Bosons with frustrated hopping on the triangular tube at filling 1/2

Each site of the infinite triangular tube (three legs, joined by a triangle of rungs at every step) holds any number of bosons, n = b†b. A site has 2 leg bonds and 2 rung bonds.
H = Σ_leg K_ij + ½ Σ_rung K_ij + Σ u_i, with K_ij = b_i†b_j + h.c. and u = 3n(n − 1).
Bound e, the lowest energy per site at mean density ⟨n⟩ = 1/2.

Bounds and percentage ranges are rounded outwards (lower ends down, upper ends up). Gaps and other percentages come from the printed numbers.

Anderson's bound writes H as a sum of overlapping cluster Hamiltonians h, each at least its lowest level. A chemical potential handles the density: replacing u by v = u + n shifts e by 0.5. Each h conserves N = Σ n, so small N can be diagonalized (levels at or near the minimum are rounded down, to certified floors). For the tail of large N, h is bounded by a sum of one-site floors, since ±K_ij ≤ n_i + n_j.
A leg bond has h = K₁₂ + (1/3)(v₁ + v₂). On |0, 2⟩, |1, 1⟩, |2, 0⟩ it is [8/3, √2, 0; √2, 2/3, √2; 0, √2, 8/3]. For N = 0…2 the lowest levels are 0, −0.6667, −0.569. For whole n the floor is n² − (5/3)n ≥ n − 5/3 on each end, so h ≥ N − 10/3, which is at least −0.3334 from N = 3 on.
A rung bond has 1/2 times the h of a leg bond.
So e ≥ −0.5 − 0.6667 − 0.3334 ≥ −1.501.

For the star of bonds around a site, let h be 0.54u + 0.77n at the centre, plus the mean of 0.3u + 0.53n + K over its 2 leg neighbours, plus the mean of 0.16u + 0.22n + 0.5K over its 2 rung neighbours. For N = 0…7 the lowest levels are 0, −0.338, −0.4607, −0.4615, −0.346, −0.081, 0.344, 0.91. For whole n the floor is 1.62n² − 2.35n ≥ 0.7n − 1.43 on the centre, 0.45n² − 0.685n ≥ 0.7n − 0.97 on each of 2 tips and 0.24n² − 0.38n ≥ 0.7n − 1.2 on each of 2 tips, so h ≥ 0.7N − 5.77, which is at least −0.17 from N = 8 on. The stars add up to H with u replaced by u + 1.52n, so e ≥ −0.76 − 0.4615 ≥ −1.222.

Trial states bound e from above. The best Gutzwiller product of one-site states that was found has probabilities P(0), P(1), … ≈ 0.530, 0.440, 0.029, 0.001, <0.001, … with |⟨b⟩| = 0.65; its phases are optimized over a 6-site cell. From its unrounded amplitudes, on-site energy 0.1844 and hopping −1.0566 give e ≤ −0.872. Products of clusters of 2 sites, holding 1/2 of the leg bonds, give −0.892. Matrix-product states of bond dimension 2, 4, 8 and 12 give −0.872, −0.897, −0.927 and −0.932.

In the table, a cluster's bonds first have equal weights within a class, each with its share of its ends. Then each u, n and bond gets its own weight. The chemical potential is optimized for every entry. Sectors up to the listed N (lower for a row's smaller clusters) are certified one by one. A star's rim is the bonds among its tips. Gaps from the reweighted bounds to −0.932 are relative to T = 1.08, the size of the hopping energy in the matrix-product state.
clusters | sites | N ≤ | states in the largest sector | e ≥ (equal) | e ≥ (reweighted) | gap | seconds
bonds | 2, 2 | 24 | 25 | −1.501 | −1.501 | 53% | 0.3
pairs of adjacent bonds of one class | 3, 3 | 5 | 21 | −1.292 | −1.292 | 33% | 0.2
triangles + leg bonds | 3, 2 | 5 | 21 | −1.207 | −1.180 | 23% | 0.1
4-rings | 4 | 6 | 84 | −1.294 | −1.294 | 34% | 0.06
stars | 5 | 8 | 495 | −1.223 | −1.222 | 27% | 0.6
stars with their rims | 5 | 8 | 495 | −1.081 | −1.022 | 8.3% | 0.4
sections 2 sites long | 6 | 9 | 2002 | −1.118 | −1.118 | 17% | 2

Once averaged over the lattice's symmetries, a state has the same ⟨n⟩, ⟨u⟩ and ⟨K⟩ throughout each class, and reweighting exploits that. The optimum of the equally weighted stars with their rims has these uncertified averages:
part | averages | its best share of the class's u or K
α: 1 site of degree 4 | ⟨n⟩ = 0.58, ⟨u⟩ = 0.20 | 0.49
β: 2 sites of degree 1 | ⟨n⟩ = 0.63, ⟨u⟩ = 0.19 | 0.35
γ: 2 sites of degree 2 | ⟨n⟩ = 0.14, ⟨u⟩ = 0.01 | 0.16
2 leg bonds α–β | ⟨K⟩ = −1.11 | 1.00
2 rung bonds α–γ | ⟨K⟩ = −0.39 | 0.72
1 rung bond γ–γ | ⟨K⟩ = 0.02 | 0.28
After reweighting, ⟨u⟩ = 0.12 on sites, ⟨K⟩ = −0.93 on leg bonds and ⟨K⟩ = −0.42 on rung bonds. Leaving the weights of n, of u or of the bonds unoptimized gives −1.056, −1.024 or −1.040. With all weights free, also making equivalent sites agree on every P(n) up to n = 4 adds nothing visible. At the reweighted optimum (−1.022) the 5-site cluster has N = 2 and 3 with weights 0.50 and 0.50, and P(n) ≈ 0.519, 0.462, 0.019, <0.001, … on a site of degree 4, against 0.524, 0.453, 0.023, <0.001, … in the matrix-product state. Thus −1.022 ≤ e ≤ −0.932, and the Gutzwiller bound is too high by 5.5% to 14% of T.

With the hopping scaled by s, using reweighted stars with their rims:
s | e ≥ | Gutzwiller e ≤ | its largest |⟨b⟩|
1/4 | −0.224 | −0.173 | 0.55
1/2 | −0.474 | −0.380 | 0.60
3/4 | −0.742 | −0.615 | 0.63
5/4 | −1.310 | −1.142 | 0.66
3/2 | −1.603 | −1.421 | 0.67
2 | −2.200 | −1.998 | 0.68
As e is concave in s, the true hopping energy at s = 1 is at least (−2.2 + 0.932)/1 = −1.268 and at most (−0.932 + 0.224)/0.75 = −0.944.